Torsional levels of 1,1-dichloro-1,3-butadiene

Let φ be the C–C–C–C dihedral angle of 1,1-dichloro-1,3-butadiene (SMILES C=CC=C(Cl)Cl). In cm⁻¹, on 2π-periodic functions,

H = −(d/dφ)F(d/dφ) + V, F = 1.37 − 0.12 cos φ + 0.16 cos 2φ,
V = 1465 + 490 cos φ − 752 cos 2φ + 242 cos 3φ + 36 cos 4φ + 17 cos 5φ.

V was fitted to MP2/def2-TZVP energies along a relaxed scan (rms error 1 cm⁻¹), and F to the inverse reduced moment of inertia; the rounded numbers define H. Let E₀ < E₁ < … be the levels whose states are even in φ. Bound the ground level E₀ and the spacings above it, and find what they prove about the shape of 1,1-dichloro-1,3-butadiene. All claims are about this model, not about experiment.

Bounds, including derived ones, the tabulated min U and any figure marked "at least", are rounded outwards (lower ones down, upper ones up). Percentages come from the printed numbers.

Between 0° and 180°, V peaks at 0° (1498.0) and 92° (2256.1). The well at 23° has V = 1471.916 and V″ = 1105.02, so its harmonic quantum is √(2·1.36927·1105.02) = 55.010 and its harmonic ground level 1499.421. The well at 180° has V = 0.000 and V″ = 5525.00, so its harmonic quantum is √(2·1.65000·5525.00) = 135.028 and its harmonic ground level 67.514.

For any S(φ), Barta's inequality with exp S gives E₀ ≥ min U, where U = V − (FS′)′ − FS′². A cosine series S makes U a polynomial in cos φ, whose minimum is checked by Sturm's theorem.

S = −40.35 cos φ gives U ≈ 414.8610 + 486.7922 cos φ + 237.8561 cos 2φ + 183.4723 cos 3φ + 101.1249 cos 4φ + 17.0000 cos 5φ, with the minima 272 at 74° and 66.5610 at 174°.

S = −42.106 cos φ − 0.435 cos 2φ gives a U with the minima 66.6589 at 72° and 66.5966 at 173°.

S = −42.120917 cos φ − 0.349381 cos 2φ + 0.0394205 cos 3φ gives a U with the minima 66.608282 at 74°, 66.608207 at 169° and 66.608204 at 180°.

cosines in S | best min U found | distance to the upper bound 66.608959, relative to the zero-point energy 66.6 | time
1 | 66.561 | 0.072% | 80 ms
2 | 66.596 | 0.019% | 100 ms
3 | 66.60820 | 0.0011% | 200 ms

Excited levels need another argument. Keep cos mφ for m ≤ M. Within the omitted waves H ≥ 1.19m², and only the first 5 of them couple back, so a finite matrix bounds every level from below. That floor passes E₇ only from m ≈ √(1490/1.19) = 35.4. The upper ends are Ritz values, and the results after this table use M = 48. Rows that would repeat the one above are left out.

M | E₀ | E₇ | time
12 | [−81, 71] | [429, 1727] | 10 ms
18 | [66.25, 66.66] | [654, 1609] | 20 ms
24 | [66.60872, 66.60907] | [932, 1536] | 20 ms
30 | [66.608958, 66.608959] | [1269, 1491] | 30 ms
36 | [66.608958, 66.608959] | [1490.281200, 1490.281201] | 40 ms

In this table Barta's bound with 3 cosines is passed at M = 24. The lowest harmonic level, 67.514, is too high by at least 0.90.

With E₁ in [328.0006, 328.0007], the spacing E₁ − E₀ is 261.39 to 261.40. The same truncation works in the other sector, where the bounds are subtracted before rounding. Among sin mφ, the lowest level is 132.14 to 132.15 above E₀. E₀ is about 1431.4 below the lowest peak, at 0°.

Which levels belong to the well at 23°? A Ritz vector's residual, over the certified distance to the neighbouring levels, bounds the error in any probability (Davis–Kahan), here by 6×10⁻⁵. The weights from 0° to 92°, with its symmetric images, are:

level | energy | weight
E₀ | [66.608958, 66.608959] | ≤ 0.001
E₁ | [328.0006, 328.0007] | ≤ 0.001
E₂ | [577.6959, 577.6960] | ≤ 0.001
E₃ | [815.5251, 815.5252] | ≤ 0.001
E₄ | [1041.2641, 1041.2642] | ≤ 0.001
E₅ | [1254.6114, 1254.6115] | ≤ 0.001
E₆ | [1455.1508, 1455.1509] | ≤ 0.001
E₇ | [1490.281200, 1490.281201] | ≥ 0.999

So E₇ is the first of these levels to lie mostly in that range, and it is below the well's rim, 2256.1. That conformer of 1,1-dichloro-1,3-butadiene is 1423.6 to 1423.7 cm⁻¹ above the ground level. Against the well at 180°, the minima alone would say 1471.92, and the harmonic levels 1431.91.

Gaps and ratios use the printed bounds unless stated. Intermediate decimals and uncertified values are each rounded from full precision, but the harmonic levels and the differences between wells use the printed ones.